Certified bond orders and spin densities of a seven-site cluster with 16 bonds in the Hubbard model

The seven sites have one orbital each, and the 16 bonds are 1–2–…–7, 1–3, 1–5, 1–7, 2–5, 2–6, 3–6, 3–7, 4–6, 4–7 and 5–7. The Hamiltonian is H = −t Σ hᵢⱼ + U Σ nᵢ↑nᵢ↓, where hᵢⱼ = Σσ (c†ᵢσ cⱼσ + h.c.) hops along a bond. Here t = 1 and U = 1, so energies are in units of t.

Consider the lowest state of this finite lattice model with seven electrons and total spin S = Sᶻ = 1/2, or the equal mixture if there are several. We bound its expectation values of 12 local operators X, such as h₄₆, Sᶻ₃, n₃↑n₃↓ and S₄·S₆. A bond's order is ⟨hᵢⱼ⟩/2.

Bounds are rounded outwards (lower ones down, upper ones up). Ratios and percentages come from the printed numbers.

The one-electron levels are −4.614, −0.713, 0 (twice), 1.084, 2 and 2.243, so seven free electrons leave an open shell, with three in the two orbitals at 0. A Lanczos vector of spin 1/2 over 1225 determinants shows that the lowest doublet has ⟨H⟩ ≤ −9.0558, against −8.9781 for the best determinant found, a correlation energy of 0.0777. So that doublet's ⟨X⟩ lies between the least and greatest values over all moments that obey its ceiling on ⟨H⟩, make ⟨A†B⟩ a positive semidefinite matrix, and have ⟨A†Z⟩ = 0 for Z = Σnᵢ − 7 and the total Sᶻ − 1/2 and S⁺. They are also invariant under the four permutations of the sites that preserve H. A and B run over 1, cᵢσ, nᵢ, nᵢ↑nᵢ↓, cᵢ↑cᵢ↓ and the spins Sᵢ and the families below, together with adjoints, spin-rotated images and i ↔ j.

level | added | moments | ⟨H⟩ ≥ | room under the ceiling | room/correlation energy | seconds for all X
1 | nᵢ↓cᵢ↑ on the 7 sites | 187 | −9.2520 | 0.1962 | 253% | 1.6
2 | Sᶻᵢcⱼ↑ + S⁻ᵢcⱼ↓ on the 16 bonds | 655 | −9.1427 | 0.0869 | 112% | 18
3 | Sᶻᵢcₖ↑ + S⁻ᵢcₖ↓ on the 5 pairs i, k two bonds apart; nᵢcⱼ↑ on the 16 bonds; c†ᵢσ cⱼσ′ and cᵢσ cⱼσ′ on the 16 bonds | 1862 | −9.0645 | 0.0087 | 11% | 200
4 | stationarity conditions, ⟨[H, A†B]⟩ = 0, true of any eigenstate, for A and B of the form cᵢ↑ or nᵢ↓cᵢ↑ | 1882 | −9.0638 | 0.0080 | 10% | 190

Each end of each interval on ⟨X⟩ has its own verified certificate.

X | level 1 | level 2 | level 3 | level 4 | symmetry-averaged trial state
h₁₂ | [0.18, 1.39] | [0.34, 1.18] | [0.519, 0.748] | [0.602, 0.699] | 0.616
h₁₃ | [0.38, 0.84] | [0.47, 0.78] | [0.5978, 0.6927] | [0.6394, 0.6520] | 0.6476
h₁₇ | [0.38, 1.26] | [0.55, 1.17] | [0.922, 1.079] | [0.947, 1.035] | 1.026
h₄₆ | [0.68, 1.26] | [0.87, 1.21] | [1.040, 1.137] | [1.074, 1.105] | 1.097
h₆₇ | [−0.57, 0.76] | [−0.43, 0.47] | [−0.272, −0.032] | [−0.184, −0.084] | −0.176
h₄₆ − h₆₇ | [0.09, 1.63] | [0.56, 1.51] | [1.122, 1.362] | [1.175, 1.282] | 1.273
Sᶻ₁ | [−0.13, 0.19] | [−0.07, 0.14] | [−0.0213, 0.0237] | [−0.0085, 0.0155] | −0.0047
Sᶻ₃ | [−0.06, 0.31] | [0.01, 0.29] | [0.210, 0.264] | [0.216, 0.259] | 0.258
n₁↑n₁↓ | [0.10, 0.47] | [0.17, 0.44] | [0.311, 0.386] | [0.328, 0.362] | 0.357
n₃↑n₃↓ | [0.02, 0.42] | [0.06, 0.35] | [0.085, 0.147] | [0.096, 0.141] | 0.098
S₄·S₆ | [−0.59, 0.59] | [−0.233, −0.045] | [−0.1546, −0.1128] | [−0.1445, −0.1206] | −0.1312
S₆·S₇ | [−0.61, 0.61] | [−0.14, 0.09] | [−0.032, 0.023] | [−0.028, 0.020] | −0.001

Level 1 proves that ⟨h₄₆⟩ > ⟨h₆₇⟩. No level proves that the spin density on site 1 is negative, as in the trial state. Subtracting level 4's intervals of h₄₆ and h₆₇ would give [1.158, 1.289], 1.22 times as wide as bounding the difference itself. Stationarity narrows the intervals by 13% for S₆·S₇ up to 87% for h₁₃.

A worse trial state raises the ceiling. At level 3 the interval for h₆₇ then grows like this:

ceiling raised by | room | interval | width/√room
0 | 0.0087 | [−0.272, −0.032] | 2.6
0.009 | 0.0177 | [−0.318, 0.038] | 2.7
0.03 | 0.0387 | [−0.392, 0.176] | 2.9
0.1 | 0.1087 | [−0.543, 0.515] | 3.2

From the first row to the third, the width goes as the room to the power 0.58.